Consistent marginals for a spin-(1, ½, ½, ½) Heisenberg strip with four sites, two pentagons and two hexagons per cell

Each cell n ∈ ℤ has spins aₙ, bₙ, cₙ and dₙ of lengths 1, ½, ½ and ½ (ħ = 1), and

H = Σₙ [aₙ·bₙ + bₙ·cₙ + aₙ·dₙ + dₙ·cₙ₊₁ + cₙ·aₙ₊₁ + dₙ·dₙ₊₁].

Bound the ground-state energy per cell, e, by requiring a cluster's density matrix to look translation invariant.

Gaps and percentages come from the printed, rounded numbers, unless stated otherwise.

On the consecutive sites c₁, d₁, a₂, b₂, c₂, d₂, a₃ (written c₁…a₃), sharing each term equally among its copies gives

K = a₂·b₂ + b₂·c₂ + a₂·d₂ + d₁·c₂ + (1/2) (c₁·a₂ + c₂·a₃) + d₁·d₂,

whose translates add up to H. The lowest sectors of K begin at −3.2500 for total spin ½ (19 multiplets), −3.134 for 3/2 (24) and −2.077 for 5/2 (16). So e ≥ −3.2500 (bounds are verified and rounded outwards). Averaged over translations, the true state has the same reduced density matrix (marginal) on c₁d₁a₂ and c₂d₂a₃, and minimizing ⟨K⟩ under that condition raises the bound to −3.1617. To see what matters, each row below requires one more operator to have the same mean on all its copies in the cluster. Each was picked for its gain and simplicity, from up to 13 tried at that step.

operator | copies' means in the previous optimal density matrix | e ≥ | part of the full gain so far
cₙ·dₙ | −0.34, 0.11 | −3.1657 | 95%
dₙ·aₙ₊₁ | 0.06, −0.03 | −3.1623 | 99%

The multipliers of these conditions add terms that cancel between translates. Rounded, they give the certificate

K′ = a₂·b₂ + b₂·c₂ + a₂·d₂ + d₁·c₂ + 0.5 c₁·a₂ + 0.5 c₂·a₃ + d₁·d₂ − 0.1 c₁·d₁ + 0.1 c₂·d₂ + 0.1 d₁·a₂ − 0.1 d₂·a₃.

The lowest sectors of K′ begin at −3.154 for total spin ½, −3.1669 for 3/2 and −2.089 for 5/2. So e ≥ −3.1669. The last row's −3.1623 uses the multipliers before rounding, and the full −3.1617 uses all the conditions, in separate certificates.

On b₁…a₃, equal shares give −3.473, and equal marginals on b₁…a₂ and b₂…a₃ give −3.134.

operator | copies' means in the previous optimal density matrix | e ≥ | part of the full gain so far | lost if only this row is dropped (from unrounded values)
bₙ·cₙ | −0.65, 0.02 | −3.250 | 66% | 2%
cₙ·dₙ | −0.33, 0.12 | −3.1657 | 91% | 24%
bₙ·dₙ | −0.25, 0.21 | −3.152 | 95% | 6%
cₙ·aₙ₊₁ | −0.65, −0.74 | −3.148 | 96% | 3%
(bₙ·dₙ)(cₙ·aₙ₊₁) | −0.150, −0.135 | −3.145 | 97% | 2%
{bₙ·aₙ₊₁, aₙ₊₁·cₙ} (anticommutator) | −0.408, −0.352 | −3.144 | 97% | 2%
bₙ·aₙ₊₁ | 0.212, 0.276 | −3.139 | 99% | 1%

Rounded, the multipliers of these conditions give

K″ = a₂·b₂ + 0.3 b₁·c₁ + 0.7 b₂·c₂ + a₂·d₂ + d₁·c₂ + 0.7 c₁·a₂ + 0.3 c₂·a₃ + d₁·d₂ − 0.5 c₁·d₁ + 0.5 c₂·d₂ − 1.1 b₁·d₁ + 1.1 b₂·d₂ − 0.6 (b₁·d₁)(c₁·a₂) + 0.6 (b₂·d₂)(c₂·a₃) − 0.1 {b₁·a₂, a₂·c₁} + 0.1 {b₂·a₃, a₃·c₂} − 0.1 b₁·a₂ + 0.1 b₂·a₃.

The lowest sectors of K″ begin at −3.037 for total spin 0, −3.146 for 1 and −3.127 for 2. So e ≥ −3.146. The last row's −3.139 uses the multipliers before rounding, and the full −3.134 uses all the conditions, in separate certificates.

Matrix-product states of bond dimension χ give e ≤ −2.494 (χ = 2), −2.817 (χ = 4), −2.882 (χ = 8), −2.915 (χ = 16) and −2.920 (χ = 32). The best product state found has −1.950, so the correlation energy is about 0.970. The table's three lower bounds impose no condition, equal means for the terms of H, and equal marginals. The gap from the third to −2.920 is given relative to the correlation energy.

best cluster tried of each length | states | no condition | terms of H | marginals | gap | time
c₁…d₂ | 96 | −3.343 | −3.343 | −3.340 | 43% | 0.1 s
c₁…a₃ | 288 | −3.2500 | −3.243 | −3.1617 | 25% | 0.2 s
b₁…a₃ | 576 | −3.473 | −3.243 | −3.134 | 22% | 0.3 s
d₁…d₃ | 1152 | −3.206 | −3.068 | −3.046 | 13% | 0.3 s
d₁…a₄ | 3456 | −3.176 | −3.065 | −3.018 | 10% | 2 s
b₁…d₃ | 4608 | −3.184 | −3.044 | −2.997 | 7.9% | 4 s

Hence −2.997 ≤ e ≤ −2.920. The lower bound comes from the marginals on b₁…d₃, by a separate certificate that is not printed. On b₁…d₃, operators outside H close 38% of the gap left at −3.044.

uncertified mean | optimum on 7 spins | on 11 | trial state
aₙ·bₙ | −0.861 | −0.853 | −0.823
bₙ·cₙ | −0.186 | −0.221 | −0.251
aₙ·dₙ | −0.849 | −0.721 | −0.717
dₙ·cₙ₊₁ | −0.471 | −0.293 | −0.148
cₙ·aₙ₊₁ | −0.647 | −0.740 | −0.782
dₙ·dₙ₊₁ | −0.148 | −0.169 | −0.201
cₙ·dₙ | 0.001 | −0.030 | −0.071
dₙ·aₙ₊₁ | 0.023 | 0.056 | 0.136

The optimum has entropy 2.58 bits on c₁…a₃ but 3.02 on c₁d₁a₂, a drop that no translation-invariant state can have. On b₁…d₃ the drop is 0.75 bits.